Ground-state energy in 24 dimensions of matter with the exponential repulsion exp(−15r)

Identical classical particles lie in 24 dimensions at mean density 1, with the pair energy v(r) = exp(−15r). Bound e₀, the infimum of the energy per particle e over all periodic configurations, with any cell and any number of particles in it.

Bounds are rounded outwards (lower ones down, upper ones up). Gaps come from the printed bounds, and shares of the slack are rounded so that they add up.

The potential is a mixture of Gaussians, v = ∫ exp(−τr²) dμ with dμ = 7.5 exp(−56.25/τ) dτ/√(πτ³). Each is positive and has a positive transform, so it contributes at least the larger of 0 and [(π/τ)¹² − 1]/2. So split v at τ = π into the narrow part s and the wide part w, with ŵ(k) = ∫₀^π (π/τ)¹² exp(−π²k²/τ) dμ. Poisson summation gives
e = b + ½ Σ n s(r) + ½ Σ m ŵ(k),
where n is the mean number of partners at distance r, m ≥ 0 is the Bragg intensity at |k| > 0 (1 for each reciprocal vector of a lattice), and transforms use exp(−2πik·x). Both sums are nonnegative, as in Onsager's argument, so e₀ ≥ b = [ŵ(0) − w(0)]/2 ≈ (0.0000000053007 − 0.0000000021754)/2, which rounds down to 0.0000000015626.

Crystals, with both sums taken over all shells and their tails bounded:
crystal | first two r (n) | ½ Σ n s | first two k (m) | ½ Σ m ŵ | e, at most
Leech | 2 (196560), 2.449 (1.68×10⁷) | 0.000000007850 | 2 (196560), 2.449 (1.68×10⁷) | 0.000000000791 | 0.000000010204
D₂₄⁺ | 1.414 (1104), 2 (170064) | 0.0000003418367 | 1.414 (1104), 2 (170064) | 0.0000000037705 | 0.000000347170
D₂₄ | 1.374 (1104), 1.943 (170064) | 0.0000006306861 | 1.029 (48), 1.456 (1104) | 0.0000000065703 | 0.000000638820
D₂₄* | 1.029 (48), 1.456 (1104) | 0.0000049289220 | 1.374 (1104), 1.943 (170064) | 0.0000000058995 | 0.000004936385
ℤ²⁴ | 1 (48), 1.414 (1104) | 0.000007721435 | 1 (48), 1.414 (1104) | 0.000000009480 | 0.000007732478

The sums can't both be small. For any radial Schwartz function g, Σ n g(r) − Σ m ĝ(k) = ĝ(0) − g(0), so g ≤ s and ĝ ≥ −ŵ give Cohn and Kumar's bound e₀ ≥ b + [ĝ(0) − g(0)]/2. One shell, the same in r and k, satisfies this identity for every cubic in x = πr² times e⁻ˣ if x² − 21x + 91 = 0 and n = m = eˣ/((1/6)x − 1). The larger root is x = 14.89, so r = 2.1769 and n = 1972000. A cubic can thus gain at most (1972000/2)(4.421×10⁻¹⁵ + 6.288×10⁻¹⁶), which rounds up to 4.98×10⁻⁹. With x = πr² and y = πk², the transform takes x, x², x³ times e⁻ˣ to 12 − y, 156 − 26y + y², 2184 − 546y + 42y² − y³ times e⁻ʸ. So
g = (2.82×10⁻⁹ + (1.91×10⁻¹⁰)x + (2.91×10⁻¹⁰)x² − (1.74×10⁻¹¹)x³) e⁻ˣ has
ĝ = (1.25064×10⁻⁸ + (1.7434×10⁻⁹)y − (4.398×10⁻¹⁰)y² + (1.74×10⁻¹¹)y³) e⁻ʸ.
Interval arithmetic proves both inequalities for this pair, which gains 4.8432×10⁻⁹: e₀ ≥ 0.0000000064.

Optimized polynomials, verified in the same way. Gaps are relative to the upper bound. The shells (uncertified) are the first with a weight over 0.001 in the relaxed optimum, the cheapest n, m ≥ 0 that obey Poisson's formula to that degree. No configuration need have them.
degree | r (n) | k (m) | lower bound | gap | seconds
3 | 2.177 (1.97×10⁶) | 2.177 (1.97×10⁶) | 0.00000000654 | 36% | 0.07
7 | 2.073 (5.25×10⁵), 2.66 (1.71×10⁸) | 2.073 (5.25×10⁵), 2.66 (1.71×10⁸) | 0.00000000859 | 16% | 0.1
11 | 2.033 (3.07×10⁵), 2.543 (4.85×10⁷) | 2.033 (3.07×10⁵), 2.543 (4.85×10⁷) | 0.000000009481 | 7.1% | 0.1
19 | 2.007 (216714), 2.471 (2.15×10⁷) | 2.007 (216714), 2.471 (2.15×10⁷) | 0.000000010038 | 1.6% | 0.2
Degree 31 gave no better verified bound. So 0.000000010038 ≤ e₀ ≤ 0.000000010204. Cohn, Kumar, Miller, Radchenko and Viazovska proved the Leech lattice optimal for every Gaussian, so it is the true ground state here.

On the Leech crystal, the slack n (s − g)/2 or m (ŵ + ĝ)/2 of the last g is shared as 2.5% at r = 2, 5.1% at r = 2.449, 10.2% at r = 2.828, 1.3% at k = 2, 3.8% at k = 2.449, 8.8% at k = 2.828 and 68.3% farther out.

With the g of degree 19, Σ n (s − g) is at most twice the gap of 1.66×10⁻¹⁰ in any configuration at least as good as the best crystal here. For r ≤ 1.6, s − g ≥ 2.6×10⁻¹¹, so a particle averages at most 13 partners there, where an ideal gas has 153. For r ≤ 1.8, s − g ≥ 5.5×10⁻¹³, so a particle averages at most 604 partners there, where an ideal gas has 2600.